Sums of squares for the gap of a 6-state chain with a matrix-product ground state

On an infinite chain with the states |0⟩, |1⟩, |2⟩, |3⟩, |4⟩, |5⟩, Ω has amplitudes ⋯A(s₁)A(s₂)⋯, where
A(0) = [[0,0,1], [0,0,0], [0,0,0]]
A(1) = [[0,0,0], [1,0,0], [0,1,0]]
A(2) = [[1,0,0], [0,2,0], [0,0,1]]
A(3) = [[0,1,0], [0,0,1], [0,0,0]]
A(4) = [[2,0,0], [0,1,0], [0,0,1]]
A(5) = [[0,0,0], [0,0,0], [2,0,0]]
In H = Σhᵢ, each h projects 2 adjacent sites on the kernel of their density matrix in Ω. Bound the bulk gap Δ.

All bounds are rounded outwards (lower ones down, upper ones up). The percentage width comes from the printed bounds, as does the factor after “at least”, which is rounded down.

The entries of A(s₁)A(s₂) give the 2-site states that occur in Ω:
(1,1): 2|05⟩ + |22⟩ + 2|24⟩ + |31⟩ + 2|42⟩ + 4|44⟩
(1,2): |01⟩ + |23⟩ + 2|32⟩ + |34⟩ + 2|43⟩
(1,3): |02⟩ + |04⟩ + |20⟩ + |33⟩ + 2|40⟩
(2,1): |12⟩ + 2|14⟩ + 2|21⟩ + 2|35⟩ + |41⟩
(2,2): |13⟩ + 4|22⟩ + 2|24⟩ + |31⟩ + 2|42⟩ + |44⟩
(2,3): |10⟩ + 2|23⟩ + |32⟩ + |34⟩ + |43⟩
(3,1): |11⟩ + 2|25⟩ + 2|45⟩ + 2|52⟩ + 4|54⟩
(3,2): 2|12⟩ + |14⟩ + |21⟩ + |41⟩ + 2|53⟩
(3,3): |13⟩ + |22⟩ + |24⟩ + |42⟩ + |44⟩ + 2|50⟩
They span 9 of 36 dimensions. Products of length 2 span all 3×3 matrices and 3 sites have exactly 9 zero-energy states. So on any longer stretch those differ only by their end indices, and Ω is the infinite chain's only one. The range of h, split into the parts P that it does not mix, is the orthogonal complement, spanned by these vectors:
P₁: |00⟩; |03⟩; |15⟩; |30⟩; |51⟩; |55⟩
P₂: |32⟩ − |43⟩; |01⟩ + |10⟩ − |34⟩; |01⟩ − |32⟩ + |34⟩; |10⟩ − |23⟩ + |34⟩
P₃: |02⟩ − |04⟩; |02⟩ − |20⟩; |02⟩ − |33⟩; |02⟩ + |20⟩ − |40⟩
P₄: |24⟩ − |42⟩; |22⟩ − |24⟩ − |31⟩ − |42⟩ + |44⟩; 2|05⟩ + |13⟩ − |44⟩; |05⟩ − |13⟩ + |22⟩ − |24⟩ + |31⟩ − |42⟩ + |50⟩; |05⟩ − |13⟩ + |24⟩ − 2|31⟩ + |42⟩ − |44⟩
P₅: |25⟩ − |45⟩; |25⟩ − |52⟩; |45⟩ + |52⟩ − |54⟩; 2|11⟩ − |25⟩
P₆: |14⟩ − |21⟩; |12⟩ − |14⟩ + |35⟩ − |41⟩; |12⟩ − |14⟩ + |41⟩ − |53⟩; |12⟩ + |21⟩ − |35⟩ − |41⟩ − |53⟩

The transfer map E(X) = ΣA(s)XA(s)ᵀ is [[5,1,1], [1,5,1], [4,1,2]] on X₁₁,X₂₂,X₃₃, [[4,1], [1,3]] on X₁₂,X₂₃ (likewise transposed) and 3 on X₁₃ (likewise transposed). From (x − 1)(x − 3)²(x − 4)(x − 7)(x² − 7x + 11)² = 0 its top eigenvalue is λ = 7, with left eigenvector L = diag(3, 2, 1) and right R = diag(1, 1, 1). The next in modulus is 4.618, so the correlation length is 2.40.

One site has density matrix [[3,0,0,0,0,0], [0,3,0,0,0,0], [0,0,12,0,11,0], [0,0,0,5,0,0], [0,0,11,0,15,0], [0,0,0,0,0,4]]/42. A single mode Σₓe^(ikx)(Oₓ − ⟨O⟩)Ω is orthogonal to Ω, so Δ is at most its energy f/S, where f and S are the Fourier sums over all x of ⟨O₀†HOₓ⟩ and of the connected Cₓ = ⟨O₀†Oₓ⟩. The 9 best distinct bounds from the |s⟩⟨t|, with k the best multiple of π/2 or π/3 for each O:
O | ⟨O⟩ | C₀, C₁, C₂ | f | k | S | Δ ≤
|2⟩⟨1| | 0 | 1/14, 1/49, 31/2058 | 0.06401 − 0.01734 cos k | 0 | 95/462 | 0.227
|2⟩⟨2| | 2/7 | 10/49, 2/49, 8/343 | 0.232 − 0.0482 cos k | 0 | 58/147 | 0.466
|2⟩⟨3| | 0 | 5/42, 5/147, 47/2058 | 0.112 − 0.0276 cos k | 0 | 149/462 | 0.262
|3⟩⟨2| | 0 | 2/7, 5/147, 47/2058 | 0.347 − 0.0688 cos k | 0 | 113/231 | 0.569
|4⟩⟨0| | 0 | 1/14, 1/49, 3/343 | 0.0781 − (25/17934) cos k | 0 | 1/7 | 0.537
|4⟩⟨1| | 0 | 1/14, 5/294, 23/2058 | 0.0801 − 0.0163 cos k | 0 | 79/462 | 0.374
|4⟩⟨3| | 0 | 5/42, 4/147, 19/1029 | 0.1352 − 0.02711 cos k | 0 | 131/462 | 0.382
|4⟩⟨5| | 0 | 2/21, 4/147, 4/343 | 0.105 − (50/26901) cos k | 0 | 4/21 | 0.542
|5⟩⟨1| | 0 | 1/14, 0, 2/1029 | 0.08119 − 0.03203 cos k | 0 | 41/462 | 0.554
Optimizing a plane wave of one tensor B that replaces the A's on 1, 2 sites (45, 270 parameters, 0.1 s) gives Δ ≤ 0.0736, 0.0717 at k = 0.

Lower bounds. Let εₘ be the least nonzero level of m consecutive terms with open ends. Terms more than 1 apart commute, so their products are ≥ 0, and ‖h‖ ≤ 1. Squaring the block and adding its translates, as Knabe did, then gives Δ ≥ (mεₘ − 1)/(m − 1), which no length below makes positive. More flexibly, a semidefinite program makes Σᵢⱼhᵢhⱼ/(m − |i − j|) − γΣhᵢ/m + Y⊗1 − 1⊗Y ≥ 0 on the block, where Y acts on the excited states of m − 1 terms, within each class of strings that they connect. Over all translates Y cancels and only distant products are missing, so H² ≥ γH and Δ ≥ γ.
m | largest matrix | εₘ ≥ | unknowns in Y | γ | seconds
2 | 38 | 0.3763 | 61 | fails (≈ −0.049) | 0.07
3 | 196 | 0.2415 | 2678 | 0.0490 | 9.8

What mattered at m = 3. Each version of that inequality is limited by a worst block state (uncertified), whose products at distance 0, 1, … add up to about the best γ, in units of its energy. With Y = 0 it has 23, 51, 26% of its energy on successive terms, whereas Y forces equal shares.
version | % of its energy in the leading parts of h | products by distance | γ
Y = 0 | P₃: 43, P₄: 36, P₁: 11, P₂: 9, the rest: 1 | 1.000, −1.141, 0.012 | none
no products beyond distance 1 | P₄: 31, P₃: 23, P₂: 19, P₁: 10, the rest: 17 | 1.0000, −0.9848 | 0.0152
full | P₄: 30, P₂: 21, P₃: 19, P₆: 11, the rest: 19 | 1.0000, −0.9624, 0.0114 | 0.0490
The best trial state puts 10, 27, 31, 29, <1, 3% of its energy in P₁, P₂, P₃, P₄, P₅, P₆.

So 0.0490 ≤ Δ ≤ 0.0717, a width of 32% of the upper bound. The level ε₃ exceeds Δ by a factor of at least 3.3. A ring of 5 sites has gap 0.0648 (uncertified).